Driven two-mode Jaynes–Cummings model with a Kerr term: fourth level of a sector

A doublet (σz = ±1, σ₊ = σ₋† = |↑⟩⟨↓|) couples to untruncated oscillators a and b. In units of a's quantum,
H = a†a + b†b + 0.5σz + 0.2a†²a² + 0.2(abσ₊ + a†b†σ₋) + 0.5(σ₊ + σ₋).
Enclose the fourth-lowest eigenvalue E among the states that H connects to |0,0,↓⟩ (no quanta in a, none in b).

Bounds are rounded outwards (lower ones down, upper ones up). Gaps and percentage errors come from the printed numbers.

abσ₊ annihilates |0,0,↓⟩, and σ₊ and a†b†σ₋ alternately generate |0,0,↓⟩, |0,0,↑⟩, |1,1,↓⟩, |1,1,↑⟩, |2,2,↓⟩, …. In this chain d(n) = ⟨n|H|n⟩ and β(n) = ⟨n−1|H|n⟩², counting sites from 0.
|j,j,↓⟩: d(2j) = j + j − 0.5 + 0.2j(j−1) = 0.2j² + 1.8j − 0.5, β(2j) = 0.04j².
|j,j,↑⟩: d(2j+1) = j + j + 0.5 + 0.2j(j−1) = 0.2j² + 1.8j + 0.5, β(2j+1) = 0.25.
Thus d = −0.5, 0.5, 1.5, 2.5, 3.9, 4.9, 6.7, 7.7, … and β = 0, 0.25, 0.04, 0.25, 0.16, 0.25, 0.36, 0.25, ….

For any weight q > 0, a link can lower the energy by at most qψ(n)² + (β/q)ψ(n−1)², by a completed square. So H ≥ diag R, with R(n) = d(n) − q(n) − β(n+1)/q(n+1) and q(0) = 0. For the tail, q(2j) = 0.5j and q(2j+1) = 2 give
R(2j) = 0.2j² + 1.8j − 0.5 − 0.5j − 0.125 = 0.2j² + 1.3j − 0.625,
R(2j+1) = 0.2j² + 1.8j + 0.5 − 2 − 0.08(j+1) = 0.2j² + 1.72j − 1.58.
Beyond site 6, R(n) ≥ R(7) = 5.38 ≥ x = 2.596, so there the pivots of H − x, eliminated inwards by p(n) = d(n) − x − β(n+1)/p(n+1), are at least q(n). From q(7) = 2, rounding down:
p(6): 4.104 − 0.25/2 → 3.979
p(5): 2.304 − 0.36/3.979 → 2.213
p(4): 1.304 − 0.25/2.213 → 1.191
p(3): −0.096 − 0.16/1.191 → −0.231
p(2): −1.096 + 0.25/0.231 → −0.014
p(1): −2.096 + 0.04/0.014 → 0.761
p(0): −3.096 − 0.25/0.761 → −3.425
With three negative pivots, Sylvester's law of inertia allows at most three levels below x, so E ≥ 2.596.

Cutting the chain after site 6 can only raise each level (Ritz). At x = 2.598, rounding up:
p(6): 4.102 → 4.102
p(5): 2.302 − 0.36/4.102 → 2.215
p(4): 1.302 − 0.25/2.215 → 1.19
p(3): −0.098 − 0.16/1.19 → −0.232
p(2): −1.098 + 0.25/0.232 → −0.02
p(1): −2.098 + 0.04/0.02 → −0.098
p(0): −3.098 + 0.25/0.098 → −0.546
Four are negative, so E < 2.598.

Likewise, with more digits and enough sites to converge, for levels 1 to 5:
level | uncoupled | lower | upper
1 | −0.5 | −0.7099 | −0.7098
2 | 0.5 | 0.6587 | 0.6588
3 | 1.5 | 1.3312 | 1.3313
4 | 2.5 | 2.5974 | 2.5975
5 | 3.9 | 3.7837 | 3.7838
Levels 2 and 3 stay at least 0.672 apart.

Levels 3 to 5 have the mean spacing D ≈ 1.23. Each row is a separate certificate, whose pivots keep more digits than the worked ones.
last site kept | lower (pivots) | upper (chain cut there) | gap/D | time
3 | 2.57 | 2.71 | 0.11 | 3 ms
4 | 2.5964 | 2.6064 | 0.0081 | 2 ms
5 | 2.5967 | 2.5979 | 9.8e-4 | 3 ms
6 | 2.597477 | 2.597490 | 1.1e-5 | 3 ms
7 | 2.59748465 | 2.59748497 | 2.6e-7 | 3 ms
8 | 2.5974848858 | 2.5974848873 | 1.2e-9 | 3 ms

The uncertified eigenvector's largest weights are 74.8% on |1,1,↑⟩, 16.1% on |1,1,↓⟩ and 8.5% on |2,2,↓⟩, with ⟨a†a⟩ ≈ 1.09, ⟨b†b⟩ ≈ 1.09 and ⟨σz⟩ ≈ 0.508. Second-order perturbation theory about site 3 gives 2.5 + 0.25/1 − 0.16/1.4 ≈ 2.636, which is too high by 3.1% of D.